Bound states of a waveguide junction with four leads

· · · · · · A · ·
· · · · ← B C · ·
· · · · · D · · ·
· · · · E F G H I
· J · · K · L · ↓
← M N O P Q R · ·
· · · S · ↓ · · ·

A to S are unit squares. Each arrow continues its row or column to infinity. With hard walls, bound the eigenvalues λₙ of −∇² below the continuum.

Bounds are rounded outwards (lower ones down, upper ones up). Gaps and binding energies come from the printed numbers.

The leads are 1 wide, so the continuum's edge is π² = 9.869604. Hersch's method gives each shared border its own number p, and adds p∫ψ² over that border to the energy on one side and −p∫ψ² on the other, which changes nothing in total. Each piece then separates into intervals with these Robin coefficients at their ends (∞ at walls), and λ₁ is at least the lowest piece's level. The table gives each interval's two coefficients and its ground state, with rounded constants and coordinates measured within the piece, and adds up the exact levels, each rounded down.

piece | x ends: ground state | y ends: ground state | level ≥
A | (∞, ∞): sin(πx) | (−2.1, ∞): sinh(2.03(1−y)) | 9.86 − 4.12 = 5.74
B | (2.05, 0.9): cos(1.49x − 0.94) | (0.6, ∞): sin(1.88(1−y)) | 2.21 + 3.53 = 5.74
C | (−0.9, ∞): sin(0.542(1−x)) | (∞, 2.1): sin(2.31y) | 0.29 + 5.33 = 5.62
D | (∞, ∞): sin(πx) | (−1.9, −0.6): cosh(2.03(1−y) − 0.31) | 9.86 − 4.11 = 5.75
E | (∞, −0.3): sin(1.35x) | (0.8, ∞): sin(1.96(1−y)) | 1.82 + 3.83 = 5.65
F | (0.3, 0.2): cos(0.691x − 0.41) | (∞, 1.9): sin(2.27y) | 0.47 + 5.14 = 5.61
G | (−0.2, 2): sin(0.925(1−x) + 0.43) | (1.6, ∞): sin(2.20(1−y)) | 0.85 + 4.83 = 5.68
H | (−2, 0.8): cosh(2.03(1−x) + 0.42) | (∞, ∞): sin(πy) | −4.13 + 9.86 = 5.73
I | (−0.8, ∞): sin(0.759(1−x)) | (2.05, ∞): sin(2.30(1−y)) | 0.57 + 5.28 = 5.85
J | (∞, ∞): sin(πx) | (−2.1, ∞): sinh(2.03(1−y)) | 9.86 − 4.12 = 5.74
K | (∞, ∞): sin(πx) | (−1.9, −0.8): cosh(2.05(1−y) − 0.41) | 9.86 − 4.21 = 5.65
L | (∞, ∞): sin(πx) | (−1.5, −1.6): cosh(2.02y − 0.95) | 9.86 − 4.10 = 5.76
M | (2.05, −0.5): sin(0.586x + 0.28) | (∞, 2.1): sin(2.31y) | 0.34 + 5.33 = 5.67
N | (0.5, −2): cosh(2.04x + 0.25) | (∞, ∞): sin(πy) | −4.17 + 9.86 = 5.69
O | (2, −0.5): sin(0.575x + 0.28) | (2.1, ∞): sin(2.31(1−y)) | 0.33 + 5.33 = 5.66
P | (0.5, 0.1): cos(0.734x − 0.60) | (∞, 1.9): sin(2.27y) | 0.53 + 5.14 = 5.67
Q | (−0.1, 0.6): cos(0.613x + 0.16) | (2.05, ∞): sin(2.30(1−y)) | 0.37 + 5.28 = 5.65
R | (−0.6, ∞): sin(1.05(1−x)) | (∞, 1.5): sin(2.17y) | 1.10 + 4.72 = 5.82
S | (∞, ∞): sin(πx) | (∞, −2.1): sinh(2.03y) | 9.86 − 4.12 = 5.74

The leads at B, I, M and Q, with p = −2.05, have π² − 2.05² ≥ 5.66. So λ₁ ≥ 5.61.

Cutting off a lead 1.5 widths down with a Robin wall of coefficient κ leaves a tail that costs at least its threshold minus κ². So λₙ is at least the smaller of that and the cut region's n-th level, which finite elements bound by Lehmann–Goerisch. The same functions, with tails that decay at the rate κ, give upper bounds. Binding is the edge minus the upper bound.

n | κ | lower | upper | binding/edge | gap/binding
1 | 1.738 | 6.84755 | 6.84800 | 30.6% | 0.015%
2 | 1.664 | 7.09670 | 7.09745 | 28.1% | 0.027%
3 | 1.46 | 7.73636 | 7.73659 | 21.6% | 0.011%
4 | 1.41 | 7.88004 | 7.88028 | 20.2% | 0.012%
5 | 1.298 | 8.18274 | 8.18307 | 17.1% | 0.020%
6 | 1.07 | 8.72232 | 8.72308 | 11.6% | 0.066%
7 | 0.7232 | 9.34626 | 9.34635 | 5.30% | 0.017%

Neumann cuts 0.5 widths down the leads leave level 8 at or above 9.895, so exactly seven levels lie below the edge. The maps give the trial probabilities in percent (uncertified), with the sign of ψ, or ± where both signs matter.

n = 1, with 4% in the leads (rounding makes the sum 99%):
 ·  ·  ·  ·  · <1  ·  ·
 ·  ·  ·  ·  1 <1  ·  ·
 ·  ·  ·  ·  2  ·  ·  ·
 ·  ·  ·  3  6  5 <1 <1
<1  ·  ·  6  ·  2  ·  ·
<1  1 13 28 21  5  ·  ·
 ·  ·  2  ·  ·  ·  ·  ·

n = 2, with 2% in the leads:
  ·   ·   ·   ·   ·  <1   ·   ·
  ·   ·   ·   ·  +6  +1   ·   ·
  ·   ·   ·   ·  +9   ·   ·   ·
  ·   ·   ·  +5 +30 +22  +2  <1
 <1   ·   ·  ±1   ·  +4   ·   ·
 <1  −1  −5  −7  −4  <1   ·   ·
  ·   ·  −1   ·   ·   ·   ·   ·

n = 3, with 7% in the leads:
  ·   ·   ·   ·   ·  +2   ·   ·
  ·   ·   ·   · +45 +16   ·   ·
  ·   ·   ·   ·  +8   ·   ·   ·
  ·   ·   ·  <1  −2  −8  −2  <1
 <1   ·   ·  <1   ·  −3   ·   ·
 +1  +1  +2  +1  −1  −1   ·   ·
  ·   ·  <1   ·   ·   ·   ·   ·

n = 4, with 9% in the leads:
  ·   ·   ·   ·   ·  <1   ·   ·
  ·   ·   ·   ·  −3  −1   ·   ·
  ·   ·   ·   ·  ±1   ·   ·   ·
  ·   ·   ·  +1  +1  +1  <1  <1
 +5   ·   ·  <1   ·  −1   ·   ·
+26 +10 +15  ±2 −15  −6   ·   ·
  ·   ·  +3   ·   ·   ·   ·   ·

n = 5, with 11% in the leads (rounding makes the sum 99%):
  ·   ·   ·   ·   ·  <1   ·   ·
  ·   ·   ·   ·  <1  <1   ·   ·
  ·   ·   ·   ·  <1   ·   ·   ·
  ·   ·   ·  −2  −1  <1  <1  <1
 +7   ·   ·  −2   ·  +2   ·   ·
+34  ±3 −11  −5 +11  +8   ·   ·
  ·   ·  −2   ·   ·   ·   ·   ·

n = 6, with 4% in the leads:
  ·   ·   ·   ·   ·  <1   ·   ·
  ·   ·   ·   ·  +1  +1   ·   ·
  ·   ·   ·   ·  −2   ·   ·   ·
  ·   ·   · −17 −13 +17 +11  +7
 <1   ·   ·  −6   ·  +7   ·   ·
 −1  +1  +7  ±1  −1  +1   ·   ·
  ·   ·  +2   ·   ·   ·   ·   ·

n = 7, with 28% in the leads (rounding makes the sum 102%):
  ·   ·   ·   ·   ·  <1   ·   ·
  ·   ·   ·   ·  <1  <1   ·   ·
  ·   ·   ·   ·  <1   ·   ·   ·
  ·   ·   ·  +3  ±1  −3 +10 +36
 <1   ·   ·  +4   ·  −4   ·   ·
 <1  −1  −4  +3  ±1  −3   ·   ·
  ·   ·  −1   ·   ·   ·   ·   ·